How a Zeeman field on H polarizes the rest of HBP⁻

HBP⁻ is linear, in the order H–B–P along z. It has B–H = 1.21 Å and B–P = 1.68 Å. Ĥ is the Coulomb Hamiltonian of 10 electrons (12 more are frozen) in 9 orbitals: 5σ² 6σ² 7σ² 2π⁴ of Hartree–Fock (RHF) in aug-cc-pVDZ, and the 4 virtual combinations closest to the STO-3G space. Its rounded integrals define a finite-basis problem, not the continuum one. Energies are in Eh, with totals counted from E(RHF) = −365.988 Eh. The Fock levels are 5σ −0.575 (60% on P), 6σ −0.400 (46% on H), 7σ −0.197 (75% on P), 2π −0.092 (65% on P), 3π 0.467 (65% on B), 8σ 0.678 (48% on B) and 9σ 1.056 (52% on B). Percentages are uncertified weights of orbitals on atoms and, below, of vectors in excitations i → a of the RHF determinant (only the largest are listed).

ψ is the lowest of 1436 ¹A₁ states (in C₂v), with energy E₀. Let O_b be the valence spin S_z on atom b, in Löwdin-orthogonalized projections of the valence STO-3G functions. Adding −εO_a to Ĥ, where a is H, changes ⟨O_b⟩ by εR_b to first order. Bound R_b, first when b is P. Bounds are rounded outwards. Widths are taken from the printed bounds; other table entries, intermediate steps and diagnostics use unrounded values.

As an exception, the self-response's ratio to the uncoupled one comes from the printed numbers. Its range is rounded outwards.

R_b = 2⟨f|K⁻¹|g⟩, where K = Ĥ − E₀, and f and g are O_aψ and O_bψ, both triplets. An untimed diagonalization, then verified, supplies ψ and the gap in K ⪰ Δ for each symmetry in which f has a part:
symmetry | states | lowest state | Δ | f consists of | ‖f‖ | ‖g‖ | ⟨f, g⟩
³A₁ | 1880 | 94% 2π → 3π | 0.212 | 49% 6σ → 8σ and 32% 6σ → 9σ | 0.3824 | 0.6702 | 0.0069

For any x and y, with residuals r = f − Kx and s = g − Ky, J = ⟨f, y⟩ + ⟨x, s⟩ is off by ⟨r|K⁻¹|s⟩. As ‖2K⁻¹ − 1/Δ‖ ≤ 1/Δ, R_b lies in 2J + (⟨r, s⟩ ± ‖r‖‖s‖)/Δ (Barnsley–Robinson). With x = y = 0 this is (0.006852 ± 0.3824×0.6702)/0.212 ≈ [−1.18, 1.25]. Taking x = f/ω, with f's mean excitation energy ω = 0.640, and y likewise, gives 0.0607 + (−0.006415 ± 0.1125×0.5516)/0.212 ≈ [−0.27, 0.33]. Later rows make J stationary in larger spaces: the span of O_cψ over all atoms c, or excitations of the determinant. Widths are relative to the uncertified R_b = 0.0899.
x and y | dimension | ms | 2J | centre shift | ± | R_b | relative width | R_a
x = y = 0 | 0 | 9 | 0 | 0.032 | 1.209 | [−1.18, 1.25] | 2700% | [0.00, 1.38]
x ∝ f, y ∝ g | 1 | 18 | 0.061 | −0.03 | 0.293 | [−0.27, 0.33] | 667% | [0.45, 0.58]
span of all O_cψ | 2 | 16 | 0.061 | −0.004 | 0.289 | [−0.24, 0.35] | 656% | [0.45, 0.58]
singles | 8 | 37 | 0.059 | 0.101 | 0.893 | [−0.74, 1.06] | 2000% | [0.40, 1.02]
up to doubles | 73 | 36 | 0.055 | 0.108 | 0.827 | [−0.67, 0.99] | 1850% | [0.41, 1.01]
up to triples | 373 | 35 | 0.088 | 0.013 | 0.097 | [0.00, 0.20] | 222% | [0.481, 0.546]
up to quadruples | 972 | 84 | 0.0884 | 0.0096 | 0.0463 | [0.051, 0.145] | 105% | [0.483, 0.522]
up to quintuples | 1568 | 190 | 0.08984 | 0.00058 | 0.00304 | [0.0873, 0.0935] | 6.9% | [0.4863, 0.4893]

The 2 vectors made from the correlated ψ give an interval 2.8 times narrower than the 73 excitations of the determinant.

For all atoms, beside the uncertified sum over uncoupled RHF orbitals:
b | bonds from H | ⟨f, g⟩ | uncoupled | x ∝ f, y ∝ g | span of all O_cψ | up to quintuples | first of all the trial spaces to fix the sign
H | 0 | 0.1462 | 0.207 | [0.45, 0.58] | [0.45, 0.58] | [0.4863, 0.4893] | x ∝ f, y ∝ g
B | 1 | −0.1531 | −0.199 | [−0.87, −0.29] | [−0.87, −0.27] | [−0.5819, −0.5746] | x ∝ f, y ∝ g
P | 2 | 0.0069 | −0.008 | [−0.27, 0.33] | [−0.24, 0.35] | [0.0873, 0.0935] | up to quadruples

The signs provably alternate with the number of bonds. The uncoupled estimate has the wrong sign at P. By the best bounds on R_a, the self-response is 2.34 to 2.37 times the uncoupled one.